Testing the pair occupations of four fermion modes

Let pᵢ = ⟨nᵢ⟩ and pᵢⱼ = ⟨nᵢnⱼ⟩, in percent. Does any state, with any mixture of particle numbers, have these values?
  (a) p₁ = 56, p₂ = 72, p₃ = 62, p₄ = 54, p₁₂ = 32, p₁₃ = 22, p₁₄ = 26, p₂₃ = 40, p₂₄ = 36, p₃₄ = 28
  (b) p₁ = 68, p₂ = 38, p₃ = 54, p₄ = 42, p₁₂ = 34, p₁₃ = 42, p₁₄ = 32, p₂₃ = 14, p₂₄ = 6, p₃₄ = 18
  (c) p₁ = 52, p₂ = 60, p₃ = 68, p₄ = 44, p₁₂ = 20, p₁₃ = 30, p₁₄ = 22, p₂₃ = 36, p₂₄ = 40, p₃₄ = 36
  (d) p₁ = 50, p₂ = 30, p₃ = 75, p₄ = 80, p₁₂ = 0, p₁₃ = 35, p₁₄ = 45, p₂₃ = 20, p₂₄ = 15, p₃₄ = 70

(a) A two-body density matrix must obey the N-representability conditions D, G and Q. Their diagonal parts say that a pair's four outcomes have nonnegative probabilities, pᵢⱼ, pᵢ − pᵢⱼ, pⱼ − pᵢⱼ and 100 − pᵢ − pⱼ + pᵢⱼ:
modes | both | first only | second only | neither
1 2 | 32 | 24 | 40 | 4
1 3 | 22 | 34 | 40 | 4
1 4 | 26 | 30 | 28 | 16
2 3 | 40 | 32 | 22 | 6
2 4 | 36 | 36 | 18 | 10
3 4 | 28 | 34 | 26 | 12
For three modes, the unknown ⟨nᵢnⱼnₖ⟩ cancels between opposite outcomes. All three agree with probability 100 − pᵢ − pⱼ − pₖ + pᵢⱼ + pᵢₖ + pⱼₖ (the T1 condition), and i alone differs with pᵢ − pᵢⱼ − pᵢₖ + pⱼₖ (T2):
modes | agree | each alone differs
1 2 3 | 4 | 42, 22, 32
1 2 4 | 12 | 34, 30, 24
1 3 4 | 4 | 36, 38, 22
2 3 4 | 16 | 24, 30, 30

All pass. But X = n₁ + n₂ + n₃ + n₄ − 2 is a whole number, so X(X − 1)/2 ≥ 0. As n² = n, its mean in percent would be
  300 − 2p₁ − 2p₂ − 2p₃ − 2p₄ + p₁₂ + p₁₃ + p₁₄ + p₂₃ + p₂₄ + p₃₄ = 300 − 112 − 144 − 124 − 108 + 32 + 22 + 26 + 40 + 36 + 28 = −4,
so no state has these values.

(b) For pairs:
modes | both | first only | second only | neither
1 2 | 34 | 34 | 4 | 28
1 3 | 42 | 26 | 12 | 20
1 4 | 32 | 36 | 10 | 22
2 3 | 14 | 24 | 40 | 22
2 4 | 6 | 32 | 36 | 26
3 4 | 18 | 36 | 24 | 22
For triples:
modes | agree | each alone differs
1 2 3 | 30 | 6, 32, 32
1 2 4 | 24 | 8, 30, 38
1 3 4 | 28 | 12, 26, 34
2 3 4 | 4 | 36, 28, 32

All pass. But X = −n₁ + n₂ + n₃ + n₄ is a whole number, so X(X − 1)/2 ≥ 0. Its mean in percent would be
  p₁ − p₁₂ − p₁₃ − p₁₄ + p₂₃ + p₂₄ + p₃₄ = 68 − 34 − 42 − 32 + 14 + 6 + 18 = −2,
so no state has these values.

(c) For pairs:
modes | both | first only | second only | neither
1 2 | 20 | 32 | 40 | 8
1 3 | 30 | 22 | 38 | 10
1 4 | 22 | 30 | 22 | 26
2 3 | 36 | 24 | 32 | 8
2 4 | 40 | 20 | 4 | 36
3 4 | 36 | 32 | 8 | 24
For triples:
modes | agree | each alone differs
1 2 3 | 6 | 38, 34, 22
1 2 4 | 26 | 50, 22, 2
1 3 4 | 24 | 36, 24, 16
2 3 4 | 40 | 20, 36, 4

All pass. But X = n₁ + n₂ + n₃ − n₄ − 1 is a whole number, so X(X − 1)/2 ≥ 0. Its mean in percent would be
  100 − p₁ − p₂ − p₃ + 2p₄ + p₁₂ + p₁₃ − p₁₄ + p₂₃ − p₂₄ − p₃₄ = 100 − 52 − 60 − 68 + 88 + 20 + 30 − 22 + 36 − 40 − 36 = −4,
so no state has these values.

(d) For pairs:
modes | both | first only | second only | neither
1 2 | 0 | 50 | 30 | 20
1 3 | 35 | 15 | 40 | 10
1 4 | 45 | 5 | 35 | 15
2 3 | 20 | 10 | 55 | 15
2 4 | 15 | 15 | 65 | 5
3 4 | 70 | 5 | 10 | 15
For triples:
modes | agree | each alone differs
1 2 3 | 0 | 35, 45, 20
1 2 4 | 0 | 20, 60, 20
1 3 4 | 45 | 40, 15, 0
2 3 4 | 20 | 65, 0, 15

All pass, and a mixture of occupations has these values: 20% 0011, 10% 0100, 5% 0110, 15% 0111, 5% 1000, 10% 1001, 35% 1011.